Rydberg blockade on a king's graph with vacancies (15 atoms), at detuning Δ = 4

15 atoms sit on a square grid of spacing 1 (dots are empty):
  1  .  .  2  3  4
  5  .  6  7  .  8
  .  9  . 10 11  .
  . 12 13 14 15  .
A radius of 1.6 blockades 26 pairs. No such pair may be doubly excited. In units of half the Rabi frequency, H = −Σ σˣᵢ − Δk on the allowed configurations, where k counts excited atoms and Δ = 4. Bound the lowest energy E₀.

Bounds, including those on Hψ/ψ, ⟨k⟩ and the cliques' levels, are rounded outwards (lower ones down, upper ones up). Widths come from the printed bounds.

Keeping the blockade only inside the cliques {1,5}, {2,6,7}, {3,4,8}, {9,12,13}, {10,11,14,15} enlarges the space, which can only lower the energy. Each clique is then a superatom whose drive grows as √size, with lowest level −(4 + √(16 + 4×4))/2 > −4.829, −(4 + √(16 + 4×3))/2 > −4.646 and −(4 + √(16 + 4×2))/2 > −4.45, so E₀ ≥ −4.829 − 3×4.646 − 4.45 = −23.217.

Off-diagonal elements are ≤ 0, so E₀ ≥ min Hψ/ψ for any ψ > 0 (Barta). The N(k) configurations with k excitations leave at most F(k) atoms free to be excited. Take ψ = 1.2ᵏ. Then Hψ/ψ (last column) is lowest for an excited set that leaves the most free:
k | N | such a set | its free atoms | F | −k/1.2 − 4k − 1.2F ≥
0 | 1 | {} | {1…15} | 15 | −18
1 | 15 | {1} | {2,3,4,6…15} | 13 | −20.44
2 | 79 | {1,4} | {2,6,7,9…15} | 10 | −21.67
3 | 183 | {1,2,4} | {9…15} | 7 | −22.9
4 | 187 | {1,2,4,9} | {10,11,14,15} | 4 | −24.14
5 | 69 | {1,2,4,9,10} | {} | 0 | −24.17
So this ψ gives E₀ ≥ −24.17. From above, ψ = 2.2ᵏ weights the rows by N×4.84ᵏ ≈ 1, 72.6, 1851, 20,749, 102,618, 183,263. The unrounded weights give ⟨k⟩ ≥ 4.513, so E₀ ≤ −(4 + 2/2.2)⟨k⟩ ≤ −22.15.

Now let ψ be any function of k. Barta gives E₀ ≥ −23.93 if every ratio r(k) = ψ(k+1)/ψ(k) has F(k)r(k) ≤ 23.93 − 4k − k/r(k−1). Rounding each down:
  r(0) = 23.93/15 → 1.595
  r(1) = (23.93 − 4 − 1/1.595)/13 → 1.484
  r(2) = (23.93 − 8 − 2/1.484)/10 → 1.458
  r(3) = (23.93 − 12 − 3/1.458)/7 → 1.41
  r(4) = (23.93 − 16 − 4/1.41)/4 → 1.273
and finally 23.93 − 20 − 5/1.273 ≈ 0.0023 ≥ 0. This is a tridiagonal eigenproblem with squared off-diagonals (k+1)F(k) = 15, 26, 30, 28, 20. Rayleigh's upper bound replaces F(k) by its mean (k+1)N(k+1)/N(k), giving 15, 2²×79/15 ≈ 21.1, 3²×183/79 ≈ 20.8, 4²×187/183 ≈ 16.3, 5²×69/187 ≈ 9.22.

Or each excited atom brings its own factor:
atoms | neighbours | factor | true occupation ≈
1 | 1: {5} | 2.22 | 0.57
4 | 4: {3,8} | 1.55 | 0.55
5 | 5: {1,9} | 2.22 | 0.34
12 | 12: {9,13} | 1.55 | 0.65
2 | 2: {3,6,7} | 1.55 | 0.40
8 | 8: {3,4,11} | 1.55 | 0.29
15 | 15: {10,11,14} | 1.21 | 0.52
3 | 3: {2,4,7,8} | 1.55 | 0.06
6 | 6: {2,7,9,10} | 1.55 | 0.32
9 | 9: {5,6,12,13} | 1.55 | 0.08
13 | 13: {9,10,12,14} | 1.55 | 0.17
14 | 14: {10,11,13,15} | 1.21 | 0.22
7 | 7: {2,3,6,10,11} | 1.55 | 0.17
11 | 11: {7,8,10,14,15} | 1.21 | 0.10
10 | 10: {6,7,11,13,14,15} | 1.21 | 0.05
Of the 534 configurations, none is worse than the first of these three:
  {1} excited, {2,3,4,6…15} free: −4 − 1/2.22 − 9×1.55 − 4×1.21 ≥ −23.241
  {5,12} excited, {2,3,4,6,7,8,10,11,14,15} free: −8 − 1/2.22 − 1/1.55 − 6×1.55 − 4×1.21 ≥ −23.236
  {1,12} excited, {2,3,4,6,7,8,10,11,14,15} free: −8 − 1/2.22 − 1/1.55 − 6×1.55 − 4×1.21 ≥ −23.236
So E₀ ≥ −23.241, against −24.17 with one factor.

Barta's and Rayleigh's bounds, each optimized separately, with parameters counted after symmetry and widths relative to the 2.5187 that driving provably gains below −20:
  ψ(k), from the two tridiagonal eigenvalues (5 parameters): [−23.9282, −22.1670], 70%
  a factor per excited atom (15 parameters, 0.1 s): [−23.2152, −22.4380], 31%
  × a function of k (19 parameters, 0.2 s): [−23.2140, −22.4391], 31%
  × a factor per free atom (30 parameters, 0.3 s): [−22.6873, −22.5124], 6.9%
  × pair factors at distance 2 in the blockade graph (57 parameters, 0.3 s): [−22.6333, −22.5146], 4.7%
  eigenvector (all 534 configurations): [−22.5188, −22.5187]

Eigenvectors also give E₀ ≥ −21.4025 at Δ = 3.75 and −23.6469 at 4.25. By concavity in Δ, the ground state's ⟨k⟩ lies between 4(22.5187 − 21.4025) = 4.4648 and 4(23.6469 − 22.5187) = 4.5128. So a measurement finds one of the 69 maximum independent sets with probability ≥ ⟨k⟩ − 4 ≥ 0.4648 (numerically 0.58).